A moment hierarchy for spins 5/2 on a ring of 17 with second-neighbour bonds

All 17 sites have spin s = 5/2. H = Σ J Sᵢ·Sⱼ over 34 bonds:
J = 1 on the path 1–2–…–17, 1–3, 1–16, 1–17, 2–4, 2–17, 3–5, 4–6, 5–7, 6–8, 7–9, 8–10, 9–11, 10–12, 11–13, 12–14, 13–15, 14–16, 15–17
It has 1.7×10¹³ states and 34 site symmetries. Enclose its ground-state energy E₀.

Bounds, including those in the coupled state's steps, are rounded outwards (lower ones down, upper ones up), and μ is rounded up. Gaps and percentages come from the printed bounds.

Luttinger–Tisza. The matrix J has det(x − J) = (x − 4)(x⁸ + 2x⁷ − 11x⁶ − 31x⁵ + 2x⁴ + 65x³ + 57x² + 15x + 1)². Its lowest eigenvalue is about −2.2478 (2-fold), so J + μ ⪰ 0 for μ = 2.248. Then H + ½Σ μSᵢ² is a sum of squares, and E₀ ≥ −½Σ μ s(s+1) = −½(17×2.248×8.75) ≥ −167.20. With s² instead, unentangled states have ⟨H⟩ ≥ −119.43.

Or split H into solvable pieces and their symmetry images, and add up the minima. S(A) sums the spins on the sites A:
  0.25 S₁·S(3,16) ≥ −0.25×(5/2)×(5 + 1) = −3.75 [17 images]
  0.25 S(1,2,3)² ≥ 0.25×(1/2)×(3/2) = 0.1875 [17 images]
Pairs in several pieces get their full J: 2×0.5 = 1 on 1–2; 0.5 + 2×0.25 = 1 on 1–3 (and pairs equivalent by symmetry). Subtract the squares' s(s+1) terms, 12.75×8.75 = 111.5625. So E₀ ≥ −17×3.75 + 17×0.1875 − 111.5625 = −172.125.

From above, couple spins of sizes a and b to c (a ⊗ b → c), step by step. In a coupled state Sᵢ acts as gᵢS(A) (projection theorem), with g = 1 at first. Joining A to B adds the energy K times the product S(A)·S(B), where K = Σ J gᵢgⱼ over the bonds between them:
  Align S(1,4) to 5: g = 1/2.
  Align S(2,16) to 5: g = 1/2.
  Align S(3,6) to 5: g = 1/2.
  Align S(5,8) to 5: g = 1/2.
  Align S(7,10,13) to 15/2: g = 1/3.
  Align S(9,12) to 5: g = 1/2.
  Align S(14,17) to 5: g = 1/2.
  S(14,17) with S₁₅, 5 ⊗ 5/2 → 5/2: product (8.75 − 30 − 8.75)/2 = −15, K = 2×1×(1/2) = 1, energy −15; g scales by (30 − 15)/8.75 = 12/7 and −5/7.
  S(2,16) with S(14,15,17), 5 ⊗ 5/2 → 5/2: product (8.75 − 30 − 8.75)/2 = −15, K = 3×1×(1/2)×(6/7) + 1×(−5/7)×(1/2) = 13/14, energy −195/14; g scales by (30 − 15)/8.75 = 12/7 and −5/7.
  S(9,12) with S₁₁, 5 ⊗ 5/2 → 9/2: product (24.75 − 30 − 8.75)/2 = −7, K = 2×1×(1/2) = 1, energy −7; g scales by (30 − 7)/24.75 = 92/99 and 7/99.
  S(1,4) with S(2,14,15,16,17), 5 ⊗ 5/2 → 5/2: product (8.75 − 30 − 8.75)/2 = −15, K = 3×1×(1/2)×(6/7) + 1×(−30/49)×(1/2) = 48/49, energy −720/49; g scales by (30 − 15)/8.75 = 12/7 and −5/7.
  S(7,10,13) with S(9,11,12), 15/2 ⊗ 9/2 → 3: product (12 − 63.75 − 24.75)/2 = −38.25, K = 4×1×(1/3)×(46/99) + 2×1×(7/99)×(1/3) = 2/3, energy −25.5; g scales by (63.75 − 38.25)/12 = 17/8 and −9/8.
  S(1,2,4,14,15,16,17) with S(3,6), 5/2 ⊗ 5 → 5/2: product (8.75 − 8.75 − 30)/2 = −15, K = 3×1×(1/2)×(6/7) + 1×(−30/49)×(1/2) = 48/49, energy −720/49; g scales by (8.75 − 15)/8.75 = −5/7 and 12/7.
  S(1,2,3,4,6,14,15,16,17) with S(5,8), 5/2 ⊗ 5 → 5/2: product (8.75 − 8.75 − 30)/2 = −15, K = 3×1×(1/2)×(6/7) + 1×(−30/49)×(1/2) = 48/49, energy −720/49; g scales by (8.75 − 15)/8.75 = −5/7 and 12/7.
  S(1…6,8,14,15,16,17) with S(7,9…13), 5/2 ⊗ 3 → 1/2: product (0.75 − 8.75 − 12)/2 = −10, K > 0.8494, energy < −8.49.
So E₀ ≤ −15 − 195/14 − 7 − 3×720/49 − 25.5 − 8.49 < −114.00, with S = 1/2.

Matrix-product states of spin 1/2 keeping 10, 30, 100 and 300 multiplets (58 s) certify E₀ ≤ −126.72, −134.27, −135.81 and −136.04. From below, minimize ⟨H⟩ over moments that obey ⟨O†O⟩ ≥ 0 for O in a growing span of operators, and two commutator conditions that any ground state meets. Quadratics are Sᵢ·Sⱼ, Sᵢ×Sⱼ and the symmetric traceless tensors SᵢᵃSⱼᵇ (also with i = j). Gaps are relative to the best trial energy, −136.04:
  the identity and the 17 spins, which is Luttinger–Tisza with the best μ (8 moments, <0.1 s): E₀ ≥ −167.18, gap 23%
  + quadratics on the 34 bonds (94 moments, 0.1 s): E₀ ≥ −139.75, gap 2.7%
  + quadratics on 68 pairs within distance 2 (225 moments, 0.3 s): E₀ ≥ −139.21, gap 2.3%
  + quadratics on all 136 pairs (332 moments, 0.8 s): E₀ ≥ −138.54, gap 1.8%
  + ⟨[H, Sᵢ·Sⱼ×Sₖ]⟩ = 0 (332 moments, 0.5 s): E₀ ≥ −138.49, gap 1.8%
  + ⟨[O†, [H, O]]⟩ ≥ 0 (332 moments, 2 s): E₀ ≥ −138.04, gap 1.5%
  + Sᵢ(Sⱼ·Sₖ) and Sᵢ·Sⱼ×Sₖ on connected sites (1478 moments, 8 s): E₀ ≥ −136.69, gap 0.48%
So −8.041 ≤ E₀/17 ≤ −8.002. Entanglement gains at least −119.43 + 136.04 = 16.61, and the enclosure's width, 0.65, is 3.9% of that.

The quadratics gain 28.64 in reaching −138.54. That bound falls to −141.68 (11% of the gain lost) without Sᵢ·Sⱼ, falls to −159.86 (74% of the gain lost) without Sᵢ×Sⱼ and barely changes without the tensors.

Uncertified mean ⟨Sᵢ·Sⱼ⟩ in the last relaxation (trial state in brackets), for 119 of the 136 pairs:
  distance 1: −1.99 (−1.98) on 17 pairs like 1–2, −6.05 (−6.02) on 17 pairs like 1–3
  distance 2: 4.31 (4.31) on 17 pairs like 1–4, 2.61 (2.59) on 17 pairs like 1–5
  distance 3: −5.42 (−5.41) on 17 pairs like 1–6, 0.43 (0.43) on 17 pairs like 1–7
  distance 4: 4.87 (4.87) on 17 pairs like 1–8
The pieces' gap of 27% arises as the trial state's unrounded correlations give 0.25 S₁·S(3,16) ≈ −3.01 against −3.75 and 0.25 S(1,2,3)² ≈ 1.6 against 0.1875.

With ⟨H⟩ at most the trial energy, quadratics and commutators certify that in any ground state ⟨Sᵢ·Sⱼ⟩, averaged over the 17 pairs like 1–2, is in [−2.36, −1.64], out of [−8.75, 6.25]. Likewise S(S+1) ≤ 11.1, so the total spin is at most 5/2.